Contact forces on a line: energy bounds for AAB, AAC and AABC with masses 1 : 2 : 6

Particles on a continuous line, at zero total momentum, have H = Σpᵢ²/2mᵢ − Σgᵢⱼ δ(xᵢ − xⱼ), with ħ = 1, masses m_A = 1, m_B = 2 and m_C = 6, and couplings g_AA = 1, g_AB = 1, g_AC = 2 and g_BC = 3. Like particles are bosons. Bound the bottom E of the spectrum of AAB, AAC and AABC, and test its stability.

Bounds given as decimals are rounded outwards (lower ones down, upper ones up), and decimal values of ε down. Percentages come from the printed numbers.

Pairs. If the kinetic energy is shared out as Σaᵢⱼpᵢⱼ², with pᵢⱼ conjugate to xᵢ − xⱼ, each attractive pair contributes at least −g²/4a. With μ the reduced mass, the naive a = 1/[2μ(N − 1)], for N particles, drops the pairs' overall motion, and Hall and Post's a = (mᵢ + mⱼ)/(2μΣm) does not. Their optimized version also mixes spectators' momenta into each pᵢⱼ (particles are numbered alphabetically). Percentages are gaps to the best upper bound, relative to its size.
For AAB, the attractive pairs AA and AB get a = (1/2, 3/8) and E ≥ −1/2 + 2 × (−2/3) = −11/6 (50%), or a = (1/2, 9/16) and E ≥ −1/2 + 2 × (−4/9) = −25/18 (14%). With p₁₂ = (p₁ − p₂)/2 and p₁₃ = (p₁ − p₃)/2 − (1/8)p₂, the shares can be a = (0.5867, 0.5289), rounded down, and E ≥ −1.372 (12%).
For AAC, the attractive pairs AA and AC get a = (1/2, 7/24) and E ≥ −1/2 + 2 × (−24/7) = −103/14 (64%), or a = (1/4, 49/96) and E ≥ −1 + 2 × (−96/49) = −241/49 (9.5%). With p₁₂ = (p₁ − p₂)/2 and p₁₃ = (p₁ − p₃)/2 − (1/3)p₂, the shares can be a = (0.31972, 0.48979), rounded down, and E ≥ −4.866 (8.3%).
For AABC, the attractive pairs AA, AB, AC and BC get a = (1/3, 1/4, 7/36, 1/9) and E ≥ −3/4 + 2 × (−1) + 2 × (−36/7) − 81/4 = −233/7 (126%), or a = (1/5, 9/40, 49/120, 4/15) and E ≥ −5/4 + 2 × (−10/9) + 2 × (−120/49) − 135/16 ≥ −16.81 (14%). With p₁₂ = (p₁ − p₂)/2, p₁₃ = (p₁ − p₃)/2 − (15/61)p₂ − (18/61)p₄, p₁₄ = (p₁ − p₄)/2 − (19/53)p₂ − (22/53)p₃ and p₃₄ = (p₃ − p₄)/2 − (4/17)(p₁ + p₂), the shares can be a = (0.2336, 0.2007, 0.3683, 0.3111), rounded down, and E ≥ −16.23 (10%).

Orderings. Cut space into the orderings of the particles, and split each contact's g into shares y and y′ for the two orderings that meet there. In one ordering, give the particles numbers u that step up by y from left to right. Completing the squares |∂ᵢΨ + 2mᵢuᵢΨ|², with Σmu shifted to 0, absorbs those shares and leaves the energy ε = −2[Σmu² − (Σmu)²/Σm], so E ≥ min ε. One choice is y = g/2. Another is Barta's, 2mᵢuᵢ = −∂ᵢ ln ψ for ψ = exp(−Σκᵢⱼ|xᵢ − xⱼ|) with κ = μg, and then ε is ψ's local energy. Mirror images are counted together.
For AAB, κ = 1/2 (AA) and 2/3 (AB).
ordering | ε for y = g/2 | 2mu from ψ | its ε
AAB | −11/8 | −7/6, −1/6, 4/3 | −41/36
ABA | −1 | −7/6, 0, 7/6 | −49/36
Halving is limited by AAB, where u = (0, 1/2, 1) and E ≥ −2[9/4 − (5/2)²/4] = −11/8 (13%). Barta's choice is limited by ABA, and gives E ≥ −49/36 (11%).
For AAC, κ = 1/2 (AA) and 12/7 (AC).
ordering | ε for y = g/2 | 2mu from ψ | its ε
AAC | −79/16 | −31/14, −17/14, 24/7 | −4.169
ACA | −4 | −31/14, 0, 31/14 | −4.904
Halving is limited by AAC, where u = (0, 1/2, 3/2) and E ≥ −2[55/4 − (19/2)²/8] = −79/16 (9.9%). Barta's choice is limited by ACA, and gives E ≥ −4.904 (9.2%).
For AABC, κ = 1/2 (AA), 2/3 (AB), 12/7 (AC) and 9/2 (BC).
ordering | ε for y = g/2 | 2mu from ψ | its ε
AABC | −73/4 | −121/42, −79/42, −19/6, 111/14 | −13.67
AACB | −309/20 | −121/42, −79/42, −15/14, 35/6 | −14.53
ABAC | −59/5 | −121/42, −9/2, −23/42, 111/14 | −14.61
ABCA | −79/5 | −121/42, −9/2, 9/2, 121/42 | −15.05
ACAB | −56/5 | −121/42, −9/2, 65/42, 35/6 | −15.55
BAAC | −281/20 | −35/6, −65/42, −23/42, 111/14 | −15.10
Halving is limited by AABC, where u = (0, 1/2, 1, 5/2) and E ≥ −2[159/4 − (35/2)²/10] = −73/4 (24%). Barta's choice is limited by ACAB, and gives E ≥ −15.55 (5.6%).

Best shares. Maximizing min ε, with y + y′ ≥ g at each contact, is a convex problem, whose solution is rounded here. The last column compares its multipliers with the orderings' probabilities in the best one-term trial state shown below, each rounded so that they add up to 1. For AAB:
ordering | y | ε | probability
AAB | 0.5, 0.447 | −1.222 | 0.613 / 0.636
ABA | 0.553, 0.553 | −1.224 | 0.387 / 0.364
So E ≥ −1.224, and with six decimals in y, E ≥ −1.2223 (0.11%, 0.04 s).
For AAC:
ordering | y | ε | probability
AAC | 0.5, 0.94 | −4.499 | 0.543 / 0.557
ACA | 1.06, 1.06 | −4.495 | 0.457 / 0.443
So E ≥ −4.499, and with six decimals in y, E ≥ −4.4966 (0.091%, 0.01 s).
For AABC:
ordering | y | ε | probability
AABC | 0.5, 0.208, 1.483 | −14.74 | 0.157 / 0.162
AACB | 0.5, 0.909, 1.517 | −14.73 | 0.222 / 0.224
ABAC | 0.363, 0.792, 0.981 | −14.75 | 0.107 / 0.109
ABCA | 0.306, 1.5, 1.019 | −14.74 | 0.306 / 0.300
ACAB | 1.053, 1.091, 0.694 | −14.74 | 0.153 / 0.150
BAAC | 0.637, 0.5, 0.947 | −14.75 | 0.055 / 0.055
So E ≥ −14.75, and with six decimals in y, E ≥ −14.7346 (0.035%, 0.03 s).

Upper bounds. The state exp(−Σ c × gap between neighbours) is continuous if each rate c depends only on the two groups that the gap separates, and an ordering then has weight Π1/c, as does its mirror image.
For AAB, ψ has c = 7/6 (A|AB) and 4/3 (B|AA), and the weighted mean of its ε gives E ≤ −1.219. A sum of six such terms gives −1.2209 (0.06 s).
For AAC, ψ has c = 31/14 (A|AC) and 24/7 (C|AA), and the weighted mean of its unrounded ε gives E ≤ −4.488. Rates (2.2, 3.5) give −4.4914, and a sum of six such terms gives −4.4925 (0.1 s).
For AABC, ψ has c = 121/42 (A|ABC), 35/6 (B|AAC), 111/14 (C|AAB), 100/21 (AA|BC) and 155/21 (AB|AC), and the weighted mean of its unrounded ε gives E ≤ −14.72. Rates (2.9, 5.8, 8, 4.9, 7.3) give −14.7267, and a sum of six such terms gives −14.7295 (1.6 s).

Result. The same method bounds the fragments, whose energies are the break-up thresholds. For AAB, −1.2223 ≤ E ≤ −1.2209. The thresholds obey E(AB) ≥ −1/3 and E(AA) ≥ −1/4, so AAB is stable by at least 0.88. For AAC, −4.4966 ≤ E ≤ −4.4925. The thresholds obey E(AC) ≥ −12/7 and E(AA) ≥ −1/4, so AAC is stable by at least 2.7. For AABC, −14.7346 ≤ E ≤ −14.7295. The thresholds obey E(ABC) ≥ −10.0456, E(BC) + E(AA) ≥ −7.0000, E(AAC) ≥ −4.4966 and E(AC) + E(AB) ≥ −2.0477, and the rest are no lower than the last, so AABC is stable by at least 4.6.